Bound states of a tree with seven attractive vertices and one lead

The wires are AB, BC, BE, CD, CF, EG, FH, FI, HK, IJ, JL, LM of length 1. A half-infinite lead starts at J. A continuous ψ has the energy ∫ψ′² + Σαψ(vertex)², with α = −3 at G and I; α = −2 at E, H, J, K and L; α = 0 at A, B, C, D and M; α = 2 at F. Count the levels λ = −κ² below the continuum, and bound them.

Bounds on λ and κ are rounded outwards (lower ones down, upper ones up), and for the supersolution κ coth κℓ is rounded down and κ/sinh κℓ up. Percentages and factors come from the printed bounds, and are rounded up.

For given vertex values, named after the vertices, the least energy is approached with ψ linear on the wires and nearly constant on the leads:

A² + 3B² + 3C² + D² + 5F² − 2G² − I² − K² + M² − 2AB − 2BC − 2BE − 2CD − 2CF − 2EG − 2FH − 2FI − 2HK − 2IJ − 2JL − 2LM
= (A − B)² + (D − C)² − 2(G + E/2)² + (1/2)(E − 2B)² − (K + H)² + (H − F)² + (M − L)² − (L + J)² + (J − I)² − 2(I + F/2)² + (9/2)(F − 2C/9)² + (16/9)(C − 9B/16)² − (9/16)B².

With five negative squares, there are exactly five negative levels.

Cutting every wire at its midpoint lowers all levels, and forcing ψ = 0 at a vertex's neighbours raises the lowest. Either way, each attractive vertex is left at the centre of a star, whose κ solves one equation.

vertex | cut star | pinned star
E, H, L | κ[2 tanh(κ/2)] = 2, κ ≤ 1.544 | unbound: Σ1/ℓ = 2 ≥ 2
G | κ[tanh(κ/2)] = 3, κ ≤ 3.244 | κ[coth(κ)] = 3, κ ≥ 2.98
I | κ[2 tanh(κ/2)] = 3, κ ≤ 1.981 | κ[2 coth(κ)] = 3, κ ≥ 1.28
J | κ[1 + 2 tanh(κ/2)] = 2, κ ≤ 1.028 | unbound: Σ1/ℓ = 2 ≥ 2
K | κ[tanh(κ/2)] = 2, κ ≤ 2.4 | κ[coth(κ)] = 2, κ ≥ 1.91

So −10.6 ≤ λ₁ ≤ −8.88.

For given vertex values, the least energy plus κ²∫ψ² is a quadratic form. Its matrix Q has the diagonal α + κ×(leads) + Σκ coth κℓ and the off-diagonals −κ/sinh κℓ. At κ = 3.01, (κ coth κℓ, κ/sinh κℓ) is (3.024, 0.298) for ℓ = 1. Rounded down and applied to (1, 1, 1, 1, 4, 1, 50, 1, 1, 1, 1, 1, 1), Q gives

A: 3.024×1 − 0.298×1 = 2.726
B: 9.072×1 − 0.298×(1 + 1 + 4) = 7.284
C: 9.072×1 − 0.298×(1 + 1 + 1) = 8.178
D: 3.024×1 − 0.298×1 = 2.726
E: 4.048×4 − 0.298×(1 + 50) = 0.994
F: 11.072×1 − 0.298×(1 + 1 + 1) = 10.178
G: 0.024×50 − 0.298×4 = 0.008
H: 4.048×1 − 0.298×(1 + 1) = 3.452
I: 3.048×1 − 0.298×(1 + 1) = 2.452
J: 7.058×1 − 0.298×(1 + 1) = 6.462
K: 1.024×1 − 0.298×1 = 0.726
L: 4.048×1 − 0.298×(1 + 1) = 3.452
M: 3.024×1 − 0.298×1 = 2.726

Such a positive vector with no negative row (a supersolution) makes Q positive semidefinite, so λ₁ ≥ −9.0601. In general Q has one negative pivot for each level below −κ². Take the pivots from A to M.

At κ = 3.008 they are 3.02, 9.04, 9.06, 3.01, 4.04, 11.1, 0.00073, 4.04, 3.04, 7.02, 1.00, 4.03, 3.00, and at 3.007 the negative one is G's −0.00029, so −9.0481 ≤ λ₁ ≤ −9.0420.
At κ = 2.061 they are 2.13, 6.25, 6.34, 2.08, 2.21, 8.34, −1.00, 2.22, 1.22, 4.09, 0.00088, 2.19, 2.00, and at 2.06 the negative ones are G's −1.0 and K's −0.00026, so −4.2478 ≤ λ₂ ≤ −4.2436.
At κ = 1.488 they are 1.65, 4.64, 4.84, 1.54, 1.19, 6.83, −1.78, 1.22, 0.218, 0.484, −0.810, 0.310, 0.029, and at 1.487 the negative ones are G's −1.8, K's −0.81 and M's −0.26, so −2.2142 ≤ λ₃ ≤ −2.2111.
At κ = 1.071 they are 1.36, 3.56, 3.87, 1.18, 0.506, 5.86, −3.01, 0.594, −0.430, 3.39, −1.78, 0.512, 0.0040, and at 1.07 the negative ones are G's −3.0, I's −0.43, K's −1.8 and M's −0.0022, so −1.1471 ≤ λ₄ ≤ −1.1449.
At κ = 0.338 they are 1.04, 2.19, 2.67, 0.678, −0.476, 4.69, 0.0045, −2.66, −0.847, 1.55, −0.279, 1.42, 0.359, and at 0.337 the negative ones are E's −0.48, H's −22, I's −0.85, K's −0.62 and M's −2.2, so −0.11425 ≤ λ₅ ≤ −0.11356.

Against those upper bounds, κ² of the deepest cut stars overstates the binding energies by at most 17%, 36%, 78%, a factor of 2.1 and a factor of 21, and the supersolution, with κ set just above the numerical ground state's, overstates the first by at most 0.21%.

With R the inverse of the zero-energy form's matrix, changing one α by −1/Rᵥᵥ makes that form singular, and a level passes through zero.

vertex | α | Rᵥᵥ | the count becomes
A | 0 | −7/9 | 4 for α ≥ 9/7 ≈ 1.29
B | 0 | −16/9 | 4 for α ≥ 9/16 ≈ 0.563
C | 0 | 0 | 5 for every α
D | 0 | 1 | 6 for α < −1
E | −2 | −46/9 | 4 for α ≥ −83/46 ≈ −1.80
F | 2 | 2/9 | 6 for α < −5/2
G | −3 | −16/9 | 4 for α ≥ −39/16 ≈ −2.44
H | −2 | 11/9 | 6 for α < −31/11 ≈ −2.82
I | −3 | −4/9 | 4 for α ≥ −3/4
J | −2 | 5/9 | 6 for α < −19/5
K | −2 | 2/9 | 6 for α < −13/2
L | −2 | −4/9 | 4 for α ≥ 1/4
M | 0 | 5/9 | 6 for α < −9/5